Bose–Bose mixture on the chain with third neighbours at filling 1/2 + 1/2

Each site of the infinite chain with third neighbours (short bonds join i to i + 1, and long bonds i to i + 3) holds any number of bosons a and b, with n = n_a + n_b. A site has 2 short bonds and 2 long bonds.
H = −Σ_short K_ij − ¼ Σ_long K_ij + Σ u_i, with K_ij = a_i†a_j + b_i†b_j + h.c. and u = 6n_a(n_a − 1) + 12n_b(n_b − 1) + 6n_a n_b.
Bound e, the lowest energy per site at mean density ⟨n_a⟩ = 1/2 and ⟨n_b⟩ = 1/2.

Bounds and percentage ranges are rounded outwards (lower ends down, upper ends up). Gaps and other percentages come from the printed numbers.

Anderson's bound writes H as a sum of overlapping cluster Hamiltonians h, each at least its lowest level. Single bonds need no chemical potential here. Each h conserves N = Σ n, so small N can be diagonalized (levels at or near the minimum are rounded down, to certified floors). For the tail of large N, h is bounded by a sum of one-site floors, since ±K_ij ≤ n_i + n_j, and minimizing over the composition gives u ≥ (21/4)n² − 6n_a − 12n_b. Of the coefficients of n_a and n_b, the lower is used for n.
A short bond has h = −K₁₂ + 0.4(u₁ + u₂). On |a, b⟩, |ab, 0⟩ (symmetrized) it is [0, −2; −2, 2.4]. For N = 0…5 the lowest levels, with their (N_a, N_b), are 0, −1 (1, 0), −1.1324 (1, 1), 0.578 (2, 1), 3.669 (2, 2), 9.327 (3, 2). For whole n the floor is 2.1n² − 5.8n ≥ 5n − 13.5 on each end, so h ≥ 5N − 27, which is at least 3 from N = 6 on.
A long bond has 1/4 times the h of a short bond.
So e ≥ −1.1324 − 0.2831 ≥ −1.416.

Trial states bound e from above. The best Gutzwiller product of one-site states that was found has probabilities P(0), P(1), … ≈ 0.126, 0.749, 0.123, 0.002, <0.001, … with |⟨a⟩| = 0.53 and |⟨b⟩| = 0.47. From its unrounded amplitudes, on-site energy 0.8944 and hopping −1.2668 give e ≤ −0.372. Products of clusters of 2 sites, holding 1/2 of the short bonds, give −0.451. Matrix-product states of bond dimension 2, 4, 8 and 12 give −0.495, −0.577, −0.593 and −0.605.

In the table, a cluster's bonds first have equal weights within a class, each with its share of its ends. Then each u, n_a, n_b and bond gets its own weight. The chemical potential is optimized for every entry. Sectors up to the listed N are certified one by one, on symmetric states, which hold the lowest level by Perron–Frobenius. Gaps from the reweighted bounds to −0.605 are relative to T = 1.29, the size of the hopping energy in the matrix-product state.
clusters | sites | N ≤ | states in the largest sector | e ≥ (equal) | e ≥ (reweighted) | gap | seconds
bonds | 2, 2 | 18 | 50 | −1.416 | −1.416 | 63% | 2
pairs of adjacent bonds of one class | 3, 3 | 10 | 225 | −0.989 | −0.965 | 28% | 2
4-rings | 4, 4 | 12 | 3536 | −0.930 | −0.879 | 21% | 9
4 consecutive sites | 4 | 12 | 3536 | −0.882 | −0.879 | 21% | 3

For the 4 consecutive sites, leaving the weights of n, of u or of the bonds unoptimized gives −0.879, −0.880 or −0.881. With all weights free, also making equivalent sites agree on every P(n) up to n = 4 adds nothing visible. At the reweighted optimum (−0.879) the 4-site cluster has N = 4, and P(n) ≈ 0.112, 0.778, 0.109, 0.001, <0.001, … on a site of degree 2, against 0.099, 0.803, 0.097, 0.001, <0.001, … in the matrix-product state. Thus −0.879 ≤ e ≤ −0.605, and the Gutzwiller bound is too high by 18% to 40% of T.

With the hopping scaled by s, using reweighted pairs of adjacent bonds of one class:
s | e ≥ | Gutzwiller e ≤
1/4 | −0.062 | 0.000
1/2 | −0.257 | 0.000
3/4 | −0.569 | −0.103
5/4 | −1.415 | −0.721
3/2 | −1.902 | −1.118
2 | −2.941 | −2.003
As e is concave in s, the true hopping energy at s = 1 is at least (−2.941 + 0.605)/1 = −2.336 and at most (−0.605 + 0.062)/0.75 = −0.724.